Quantum free energy of an ion in a soft cubic cage at T = 1

With ħ and Boltzmann's constant 1, H = (p_x² + p_y² + p_z²)/2 + V on the whole of space, and V = (x² + y² + z²)² + (1/2)x⁴ + (1/2)y⁴ + (1/2)z⁴. Bound F = −T ln Z, where Z = tr e^(−H/T).

Bounds are rounded outwards (lower ones down, upper ones up), and the gaps between them come from the printed numbers, unless stated otherwise.

Expanded, V = (3/2)x⁴ + 2x²y² + 2x²z² + (3/2)y⁴ + 2y²z² + (3/2)z⁴.

Take a Gaussian state centred at 0 with covariances [1/4, 0, 0; 0, 1/4, 0; 0, 0, 1/4] in position and [7/5, 0, 0; 0, 7/5, 0; 0, 0, 7/5] in momentum. By Wick, ⟨x⁴⟩ = 3/16, ⟨x²y²⟩ = 1/16, ⟨x²z²⟩ = 1/16, ⟨y⁴⟩ = 3/16, ⟨y²z²⟩ = 1/16 and ⟨z⁴⟩ = 3/16, so ⟨H⟩ = 21/10 + 9/32 + 1/8 + 1/8 + 9/32 + 1/8 + 9/32 = 531/160. The covariances' product has eigenvalues (n + ½)² = 7/20, 7/20, 7/20, and those Bose occupations give the entropy S = Σ[(n + 1)ln(n + 1) − n ln n] ≈ 0.9439. Any state has ⟨H⟩ − TS ≥ F (Gibbs–Bogoliubov), so F ≤ 2.3749.

Oscillator states |n,m,l⟩ of frequencies 5/2, 5/2 and 5/2 have ⟨H⟩ = (9/25)n² + (8/25)nm + (8/25)nl + (9/25)m² + (8/25)ml + (9/25)l² + (193/100)n + (193/100)m + (193/100)l + 531/200, whose lowest values are 2.655, 4.945, 4.945, 4.945, 7.555, 7.555, 7.555. By Peierls's inequality their Boltzmann factors sum to at most Z, so all those with n, m, l ≤ 9 together give F ≤ 2.3597.

From below, V = (19/9)x² + (19/9)y² + (19/9)z² − 155/162 + P with P = (x² + y² + z² − 8/9)² + (1/2)(x² − 1/3)² + (1/2)(y² − 1/3)² + (1/2)(z² − 1/3)² ≥ 0. Dropping P lowers every level, and leaves a harmonic well with floor −155/162 and ω² = 38/9, 38/9, 38/9. The floor plus Σ T ln(2 sinh(ω/2T)), about −0.9568 + 0.8903 + 0.8903 + 0.8903, gives F ≥ 1.7141.

Another split, picked for its gap in a larger basis, is V = 7x² + 7y² + 7z² − 21/2 + P with P = (x² + y² + z² − 3)² + (1/2)(x² − 1)² + (1/2)(y² − 1)² + (1/2)(z² − 1)². Now keep P, and let Π project on the harmonic well's states of few quanta. The levels of ΠHΠ bound F from above. Replacing P by the smaller PΠ(ΠPΠ)⁻¹ΠP (Bazley–Fox) bounds it from below, and changes only finitely many harmonic levels, so the rest sum exactly. Gaps are relative to the estimated mean energy above V's minimum, Δ ≈ 3.31.
quanta | states | F ≥ | F ≤ | gap/Δ | time
1 | 4 | 0.346 | 2.900 | 77% | <0.01 s
2 | 10 | 1.958 | 2.451 | 15% | 0.01 s
3 | 20 | 2.273 | 2.339 | 2.0% | 0.02 s
4 | 35 | 2.3030 | 2.3104 | 0.22% | 0.03 s
6 | 84 | 2.3052 | 2.3064 | 0.036% | 0.08 s
8 | 165 | 2.305451 | 2.305509 | 0.0018% | 0.3 s
11 | 364 | 2.3054611 | 2.3054638 | 8.2×10⁻⁵% | 0.9 s
14 | 680 | 2.3054615 | 2.3054617 | 6.0×10⁻⁶% | 3 s
With 20 states the first levels lie in [2.60, 2.64], [4.87, 4.90], [4.87, 4.90], [4.87, 4.90], [6.93, 7.97], [6.93, 7.97], [6.93, 7.97]. With the first split, 84 states would leave an unrounded gap of 0.23% of Δ. That split's harmonic bound beats the first row's lower bound.

These are the bounds on F over a range of temperatures, with each simple method's parameters chosen anew.
T | harmonic: F ≥ | 680 states | Gaussian: F ≤ | Peierls: F ≤
2 | −0.325 | [0.582, 0.583] | 0.746 | 0.691
1 | 1.714 | [2.305, 2.306] | 2.375 | 2.360
1/2 | 2.115 | [2.595, 2.596] | 2.635 | 2.633
1/4 | 2.149 | [2.611, 2.612] | 2.649 | 2.646